Testing the harmonic approximation for an oscillator with a non-polynomial term in three dimensions

(a) A particle in three dimensions has H = −∇² + V with V = 9r² − 16/(1 + r²) − 4/(1 + r²)² (ħ²/2m = 1). E₀ is its lowest energy. Let C be the estimate of E₀ from the harmonic approximation at the minimum of V. Prove or refute the claim E₀ ≥ C.
(b) E₀ is its lowest energy with angular momentum ℓ = 2. The rest is as in (a).
(c) E₀ is its lowest energy with angular momentum ℓ = 3. The rest is as in (a).

Bounds are rounded outwards (lower ones down, upper ones up), and in the proof C is rounded towards E₀. Gaps and percentages come from the rounded numbers as printed.

(a) The ground state has no node, so work among radial states. Here ∇²ψ = ψ″ + 2ψ′/r, with weight r². Put y = 1/(1 + r²) ∈ (0, 1], so that y′ = −2ry², r² = 1/y − 1 and V = 9/y − 9 − 16y − 4y².

V is least at r = 0, where V ≈ −20 + 33r², a 3-dimensional oscillator. So C = −20 + 3√33 > −2.77.

The state ψ = y^a has ⟨yⁿ⁺¹⟩/⟨yⁿ⟩ = (4a + 2n − 3)/(2(2a + n)), and kinetic energy 3a(4a − 3)/(2(2a + 1)). So ⟨H⟩ = 3a(4a − 3)/(2(2a + 1)) + 18(2a − 1)/(4a − 5) − 9 − 4(4a − 3)/a − (4a − 1)(4a − 3)/(2a(2a + 1)), which has a minimum near a = 3.39, and a = 3 gives E₀ ≤ 81/14 + 90/7 − 9 − 12 − 33/14 = −33/7 < −4.71. That is less than C, so the claim is false.

A valid lower bound. For real W(r), integrating ‖ψ′ + Wψ‖² by parts gives H = A†A + U, with A = d/dr + W and U = V + div W − W², where div W = W′ + 2W/r. As A†A ≥ 0, E₀ ≥ inf U, and a number lies under U if the difference can be written with no negative term. With W = r(a + by), U = (9 − a²)/y + a² − 2ab + 3a − 9 + (2ab − b² + b − 16)y + (b² + 2b − 4)y², and inf U is largest near a = 3.00 and b = 1.98. For W = r(3 + 2y),
  div W = 9 + 2y + 4y² and W² = 9/y + 3 − 8y − 4y²
  U = −3 − 6y + 4y²
  U + 21/4 = 9/4 − 6y + 4y² = 4(y − 3/4)² ≥ 0
so E₀ ≥ −21/4 = −5.25.

So −5.25 ≤ E₀ ≤ −4.71, a gap of 3.6% of the zero-point energy (14.8). Numerically (uncertified) E₀ ≈ −5.172. On the same scale the lower bound misses it by 0.53%, and the upper by 3.1%. C ≈ −2.766 lies above the numerical E₀ by 16% of that scale.

(b) Writing ψ = r²Yf(r), with Y a spherical harmonic, makes f a radial function in 7 dimensions, with ∇²f = f″ + 6f′/r and weight r⁶.

V is least at r = 0, where V ≈ −20 + 33r², a 7-dimensional oscillator. So C = −20 + 7√33 > 20.21.

The state f = y^a has ⟨yⁿ⁺¹⟩/⟨yⁿ⟩ = (4a + 2n − 7)/(2(2a + n)), and kinetic energy 7a(4a − 7)/(2(2a + 1)). So ⟨H⟩ = 7a(4a − 7)/(2(2a + 1)) + 18(2a − 1)/(4a − 9) − 9 − 4(4a − 7)/a − (4a − 7)(4a − 5)/(2a(2a + 1)), which has a minimum near a = 4.11, and a = 4 gives E₀ ≤ 14 + 18 − 9 − 9 − 11/8 = 101/8 < 12.63. That is less than C, so the claim is false.

A valid lower bound. For real W(r), integrating ‖f′ + Wf‖² by parts gives H = A†A + U, with A = d/dr + W and U = V + div W − W², where div W = W′ + 6W/r. With W = r(a + by), U = (9 − a²)/y + a² − 2ab + 7a − 9 + (2ab − b² + 5b − 16)y + (b² + 2b − 4)y², and inf U is largest near a = 3.00 and b = 1.53. For W = r(3 + 38y/25),
  div W = 21 + 38y/5 + 76y²/25 and W² = 9/y + 3/25 − 4256y/625 − 1444y²/625
  U = 297/25 − 994y/625 + 844y²/625
  U − 1141/100 = 47/100 − 994y/625 + 844y²/625 = (844/625)(y − 497/844)² + 229/131875 ≥ 0
so E₀ ≥ 1141/100 = 11.41.

So 11.41 ≤ E₀ ≤ 12.63, a gap of 3.9% of the height above the bottom of the well (31.4). Numerically (uncertified) E₀ ≈ 11.438. On the same scale the lower bound misses it by 0.089%, and the upper by 3.8%. C ≈ 20.212 lies above the numerical E₀ by 28% of that scale.

(c) Writing ψ = r³Yf(r), with Y a spherical harmonic, makes f a radial function in 9 dimensions, with ∇²f = f″ + 8f′/r and weight r⁸.

V is least at r = 0, where V ≈ −20 + 33r², a 9-dimensional oscillator. So C = −20 + 9√33 > 31.7010.

The state f = y^a has ⟨yⁿ⁺¹⟩/⟨yⁿ⟩ = (4a + 2n − 9)/(2(2a + n)), and kinetic energy 9a(4a − 9)/(2(2a + 1)). So ⟨H⟩ = 9a(4a − 9)/(2(2a + 1)) + 18(2a − 1)/(4a − 11) − 9 − 4(4a − 9)/a − (4a − 9)(4a − 7)/(2a(2a + 1)), which has a minimum near a = 4.54, and a = 5 gives E₀ ≤ 45/2 + 18 − 9 − 44/5 − 13/10 = 107/5 = 21.4. That is less than C, so the claim is false.

A valid lower bound. For real W(r), integrating ‖f′ + Wf‖² by parts gives H = A†A + U, with A = d/dr + W and U = V + div W − W², where div W = W′ + 8W/r. With W = r(a + by), U = (9 − a²)/y + a² − 2ab + 9a − 9 + (2ab − b² + 7b − 16)y + (b² + 2b − 4)y², and inf U is largest near a = 3.00 and b = 1.33. For W = r(3 + 4y/3),
  div W = 27 + 28y/3 + 8y²/3 and W² = 9/y − 1 − 56y/9 − 16y²/9
  U = 19 − 4y/9 + 4y²/9
  U − 170/9 = 1/9 − 4y/9 + 4y²/9 = (4/9)(y − 1/2)² ≥ 0
so E₀ ≥ 170/9 > 18.8888.

So 18.8888 ≤ E₀ ≤ 21.4000, a gap of 6.5% of the height above the bottom of the well (38.9). Numerically (uncertified) E₀ ≈ 18.89580. On the same scale the lower bound misses it by 0.018%, and the upper by 6.4%. C ≈ 31.70106 lies above the numerical E₀ by 33% of that scale.